H₂⁺ at a bond length of 2 in a spheroidal cavity, lowest σu state: a lower bound from the local energy, built term by term

An electron moves around two fixed nuclei on the z axis: A, of charge 1, at z = −1, and B, of charge 1, at z = 1. Its distances are a from A and b from B. A hard wall confines it to a + b ≤ 3. E is the lowest level with angular momentum 0 about the z axis that is odd in z. In atomic units, without the constant Coulomb energy between A and B,
  H = −∇²/2 + V, with V = −1/a − 1/b.
A large variational calculation gives E ≈ 3.03850 (computed). The task is to prove a lower bound without a basis set.

Use the prolate spheroidal coordinates λ = (a + b)/2 and μ = (a − b)/2, and let p = λ² − μ², so that 1 ≤ λ ≤ 3/2, −1 ≤ μ ≤ 1 and V = −2λ/p. The lowest state is unique and has no nodes beyond those that its symmetry forces, so it is χ times a function of λ and μ that is even in μ, where χ = z. As ∇²χ = 0, ∇²(χf) = χΔf, where Δf = ∇²f + 2∇χ·∇f/χ. Then
  |∇λ|² = (λ² − 1)/p, |∇μ|² = (1 − μ²)/p, ∇λ·∇μ = 0, Δλ = 4λ/p − 2/(λp), Δμ = 2/(μp) − 4μ/p.

The local energy of φ = χ exp(−S) is
  W = Hφ/φ = V + ΔS/2 − |∇S|²/2.
For any state ψ of this form, integration by parts gives ⟨ψ|H − W|ψ⟩ = ∫|∇ψ − ψ∇φ/φ|²/2 ≥ 0, so E ≥ inf W (Barta's inequality). Here S must be finite inside the region. It may have cusps, but no kink across a surface, which would add a delta function to W. W is concave in the coefficients of S, so optimizing them is a convex problem with one constraint for each configuration, and only a few constraints are active. Adding a multiple of f to S changes W at the rate Δf/2 − ∇S·∇f. It can raise the best bound by at most its coefficient times the sum of these rates, weighted by the active constraints' Lagrange multipliers. Limits are for ε → 0⁺. Where W diverges, the constraint is that its leading coefficient is not negative, and the rates are those of that coefficient. The rates use the printed coefficients. Multipliers and optimized values are only computed. The multipliers add up to 1, apart from those where W diverges, and negligible ones are left out. “Proved” means that W ≥ the bound, with its denominators cleared, was verified rigorously for all configurations by Bernstein subdivision. Proved bounds are rounded down, and the gaps and their percentages come from the bounds and E as printed.

Start with S = αλ + β ln(1.5 − λ), for which
  W = −α/(λp) + 2(α − 1)λ/p + β/(λp(1.5 − λ)) − 2βλ/(p(1.5 − λ)) − β(λ² − 1)/(2p(1.5 − λ)²) − (α − β/(1.5 − λ))²(λ² − 1)/(2p).
With β = −1 and α = 1.7, E ≥ 1.63 is proved, which leaves a gap of 1.4 to the computed E.
At the optimum, the active constraints are:
  (1) λ = 1.165, μ = 0 (in the midplane): multiplier 0.88
  (2) λ = 1, μ = 0 (between A and B, in the midplane): W = α − 2β − 2, multiplier 0.12
  (3) λ = 1.5 − ε, μ = 1 (at the wall, on the axis, 0.50 from B): ε²W → −β²/2 − β/2, multiplier 1.8
Constraint (1) lies on μ = 0, where
  W = −α/λ³ + 2(α − 1)/λ + 2β/(λ³(3 − 2λ)) − 4β/(λ(3 − 2λ)) − 2β(λ² − 1)/(λ²(3 − 2λ)²) − (α − 2β/(3 − 2λ))²(λ² − 1)/(2λ²).

Each new term comes from a scan of simple ones, with constants sized from the variational wave function. Every candidate in turn is added, with all the coefficients roughly optimized, and one is picked by how much of the gap it closes, with a penalty for a long Δf. The other candidates shown are sampled afterwards, favouring those that gain, but leaving out any that beat it or nearly tie. Pairs of the candidates shown are tried too, though some may be skipped. A pair is kept only if it looks clearly better than those tried that include the term picked and have no tiny coefficient. The search also tries dropping a term that it added earlier, or changing any constant in it. These tries are reported only when they are adopted.

Round 1. About 30 candidates are tried for a term γf, including these:
  f = 1/λ², Δf = −2(1/λ⁴ + 1/λ²)/p.
  f = μ²/(1 + μ²), Δf = (2(3 − 5μ²)/(1 + μ²) + 2(9μ⁴ − 7μ²)/(1 + μ²)² + 8(μ⁴ − μ⁶)/(1 + μ²)³)/p.
  f = λ/(1 + λ), Δf = −2(1 − λ − λ²)/(λ(1 + λ)²(λ² − μ²)).
  f = μ², Δf = 2(3 − 5μ²)/p.
  f = ln(1 + μ²), Δf = (2(3 − 5μ²)/(1 + μ²) + 4(μ⁴ − μ²)/(1 + μ²)²)/p.
With all the coefficients optimized again:
  f | rates at (1), (2), (3) | weighted sum | best γ | bound
  1/λ² | 0.62, −2, 0 | 0.31 | no gain (meaning under about 1% of what is left to gain)
  μ²/(1 + μ²) | 2.2, 3, 0 | 2.3 | 0.86 | 2.42
  λ/(1 + λ) | −0.058, 0.25, 0 | −0.021 | no gain
  μ² | 2.2, 3, 0 | 2.3 | 0.56 | 2.80
  ln(1 + μ²) | 2.2, 3, 0 | 2.3 | 0.72 | 2.60
Keep μ², so that S = αλ + β ln(1.5 − λ) + γμ².
With γ = 0.56, β = −1 and α = 1.4, E ≥ 2.8 is proved, which leaves a gap of 0.24.
At the optimum, the active constraints are:
  (1) λ = 1.156, μ = 0.7 (0.46 from B): multiplier 1
  (2) λ = 1.5 − ε, μ = 1 (at the wall, on the axis, 0.50 from B): ε²W → −β²/2 − β/2, multiplier 3.4

Round 2. About 25 candidates are tried for a term δf, including these:
  f = ln(1.8 − λ), Δf = (2/(λ(1.8 − λ)) − 4λ/(1.8 − λ) − (λ² − 1)/(1.8 − λ)²)/p.
  f = μ⁴, Δf = 4(5μ² − 7μ⁴)/p.
  f = λ⁴, Δf = 4(7λ⁴ − 5λ²)/p.
  f = ln(1 + μ²).
  f = λ², Δf = 2(5λ² − 3)/p.
  f = λ³, Δf = 6(3λ³ − 2λ)/p.
With all the coefficients optimized again:
  f | rates at (1), (2) | weighted sum | best δ | bound
  ln(1.8 − λ) | −0.48, 0 | −0.48 | −0.42 | 2.952
  μ⁴ | 1.2, 0 | 1.2 | 0.043 | 2.853
  λ⁴ | 3.2, 0 | 3.2 | 0.052 | 2.966
  ln(1 + μ²) | −0.27, 0 | −0.27 | −0.14 | 2.837
  λ² | 0.39, 0 | 0.39 | 0.38 | 2.939
  λ³ | 1.4, 0 | 1.4 | 0.12 | 2.952
Keep λ⁴, so that S = αλ + β ln(1.5 − λ) + γμ² + δλ⁴.
With δ = 0.052, γ = 0.59, β = −1 and α = 1.154, E ≥ 2.965 is proved, which leaves a gap of 0.074.
At the optimum, the active constraints are:
  (1) λ = 1.248, μ = 0.69 (0.56 from B): multiplier 0.61
  (2) λ = 1, μ = 0.7 (between A and B, 0.30 from B): multiplier 0.39
  (3) λ = 1.5 − ε, μ = 1 (at the wall, on the axis, 0.50 from B): ε²W → −β²/2 − β/2, multiplier 1.8
Constraint (2) lies on λ = 1, where
  W = γ − 2γ²μ² + (α − 2β + 2γ + 4δ − 2)/(1 − μ²) − 4γμ²/(1 − μ²).

Round 3. About 18 candidates are tried for a term ηf, including these:
  f = μ⁶, Δf = 6(7μ⁴ − 9μ⁶)/p.
  f = ln(1 + μ²).
  f = 1/λ².
  f = ln(3 − μ²), Δf = (2(5μ² − 3)/(3 − μ²) + 4(μ⁴ − μ²)/(3 − μ²)²)/p.
  f = μ²/λ, Δf = 6(1/λ − 2μ²/λ)/p.
  f = λμ², Δf = 2(3λ − μ²/λ − 3λμ²)/p.
  f = μ²/(1 + μ²).
With all the coefficients optimized again:
  f | rates at (1), (2), (3) | weighted sum | best η | bound
  μ⁶ | 1.3, 2.8, 0 | 1.9 | 0.029 | 3.019
  ln(1 + μ²) | −0.19, −0.49, 0 | −0.31 | −0.15 | 3.008
  1/λ² | 1.96, −3.92, 0 | −0.33 | −0.0090 | 2.969
  ln(3 − μ²) | −0.084, −0.12, 0 | −0.098 | −0.64 | 3.032
  μ²/λ | 0.541, −1.04, 0 | −0.076 | no gain
  λμ² | −0.575, 0.883, 0 | −0.0064 | no gain
  μ²/(1 + μ²) | −0.27, −0.63, 0 | −0.41 | −0.094 | 3.000
Keep ln(3 − μ²), so that S = αλ + β ln(1.5 − λ) + γμ² + δλ⁴ + η ln(3 − μ²).
With η = −0.64, δ = 0.0546, γ = 0.3534, β = −1 and α = 1.1285, E ≥ 3.0319 is proved, which leaves a gap of 0.0066.
At the optimum, the active constraints are:
  (1) λ = 1.247, μ = 0.61 (0.64 from B): multiplier 0.52
  (2) λ = 1, μ = 0.61 (between A and B, 0.39 from B): multiplier 0.4
  (3) λ = 1.25, μ = 1 (on the axis, 0.25 from B): multiplier 0.08
  (4) λ = 1.5 − ε, μ = 1 (at the wall, on the axis, 0.50 from B): ε²W → −β²/2 − β/2, multiplier 1.9
  (5) λ = 1 + ε, μ = 1 (at B): εW → α/2 − β − γ + 2δ + η/2 − 1, multiplier 0.34
Constraint (3) lies on μ = 1, where
  W = 6δλ² + 2β/(λ(3 − 2λ)(λ² − 1)) − 4βλ/((3 − 2λ)(λ² − 1)) − 2β/(3 − 2λ)² − α/(λ(λ² − 1)) + (η − 2γ)/(λ² − 1) + 2(α − 1)λ/(λ² − 1) − 4δλ²/(λ² − 1) + 8δλ⁴/(λ² − 1) − (α + 4δλ³ − 2β/(3 − 2λ))²/2.

Round 4. About 15 candidates are tried for a term ζf, including these:
  f = ln(1.2 − μ²), Δf = (2(5μ² − 3)/(1.2 − μ²) + 4(μ⁴ − μ²)/(1.2 − μ²)²)/p.
  f = 1/λ².
  f = μ⁶.
  f = ln(1.5 − μ²), Δf = (2(5μ² − 3)/(1.5 − μ²) + 4(μ⁴ − μ²)/(1.5 − μ²)²)/p.
  f = μ²/λ.
With all the coefficients optimized again:
  f | rates at (1), (2), (3), (4), (5) | weighted sum | best ζ | bound
  ln(1.2 − μ²) | −1.2, −2.2, 18, 0, 5 | 1.6 | 0.0038 | 3.0351
  1/λ² | 1.8, −3.2, 3.8, 0, −1 | −0.38 | −0.0058 | 3.0332
  μ⁶ | 1.1, 2.0, −11, 0, −3 | −0.53 | −0.0071 | 3.0351
  ln(1.5 − μ²) | −0.75, −1.4, 7.1, 0, 2 | 0.30 | 0.018 | 3.0357
  μ²/λ | 0.76, 0.33, −0.71, 0, −1.5 | −0.040 | no gain
Keep ln(1.5 − μ²), so that S = αλ + β ln(1.5 − λ) + γμ² + δλ⁴ + η ln(3 − μ²) + ζ ln(1.5 − μ²).
With ζ = 0.018, η = −0.78, δ = 0.0547, γ = 0.31656, β = −0.99998 and α = 1.1273, E ≥ 3.0356 is proved, which leaves a gap of 0.0029.
At the optimum, the active constraints are:
  (1) λ = 1, μ = 0.54 (between A and B, 0.46 from B): multiplier 0.543
  (2) λ = 1.248, μ = 0.92 (0.33 from B): multiplier 0.36
  (3) λ = 1.247, μ = 0.54 (0.71 from B): multiplier 0.09
  (4) λ = 1, μ = 0.92 (between A and B, 0.080 from B): multiplier 0.007
  (5) λ = 1.5 − ε, μ = 1 (at the wall, on the axis, 0.50 from B): ε²W → −β²/2 − β/2, multiplier 1.9

Round 5. About 9 candidates are tried for a term κf, including these:
  f = μ²/(1 + μ²).
  f = ln(1 + λ + μ) + ln(1 + λ − μ), Δf = (−2/(λ(1 + λ + μ)) + 2/(μ(1 + λ + μ)) + 4(λ − μ)/(1 + λ + μ) + (μ² − λ²)/(1 + λ + μ)² − 2/(λ(1 + λ − μ)) − 2/(μ(1 + λ − μ)) + 4(λ + μ)/(1 + λ − μ) + (μ² − λ²)/(1 + λ − μ)²)/p.
  f = μ²/λ.
  f = λμ².
  f = ln(0.1 + μ²), Δf = (2(3 − 5μ²)/(0.1 + μ²) + 4(μ⁴ − μ²)/(0.1 + μ²)²)/p.
  f = 1/λ².
With all the coefficients optimized again:
  f | rates at (1), (2), (3), (4), (5) | weighted sum | best κ | bound
  μ²/(1 + μ²) | 0.35, −0.76, 0.20, −3.5, 0 | −0.090 | −0.0053 | 3.03625
  ln(1 + λ + μ) + ln(1 + λ − μ) | 1.08, −1.84, −1.31, 11.3, 0 | −0.11 | no gain
  μ²/λ | 1.1, −0.37, 0.94, −16, 0 | 0.44 | no gain
  λμ² | 1.9, −4.4, 0.73, −4.7, 0 | −0.52 | no gain
  ln(0.1 + μ²) | −0.00080, −2.7, −0.00045, −13, 0 | −1.1 | −0.00019 | 3.03593
  1/λ² | −2.8, 3.0, 1.7, −13, 0 | −0.38 | −0.0054 | 3.03665
Keep 1/λ², so that S = αλ + β ln(1.5 − λ) + γμ² + δλ⁴ + η ln(3 − μ²) + ζ ln(1.5 − μ²) + κ/λ².
With κ = −0.005, ζ = 0.018, η = −0.78, δ = 0.0558, γ = 0.31675, β = −0.9996 and α = 1.1142, E ≥ 3.03655 is proved, which leaves a gap of 0.0020.

In all, S = 1.1142λ − 0.9996 ln(1.5 − λ) + 0.31675μ² + 0.0558λ⁴ − 0.78 ln(3 − μ²) + 0.018 ln(1.5 − μ²) − 0.005/λ²
gives E ≥ 3.03655. The gap is 0.14% of the first one. Optimized, all the terms give 3.03665, and leaving out one that was added earlier would give:
  without μ²: 2.990
  without λ⁴: 2.960
  without ln(3 − μ²): 3.012
  without ln(1.5 − μ²): 3.0332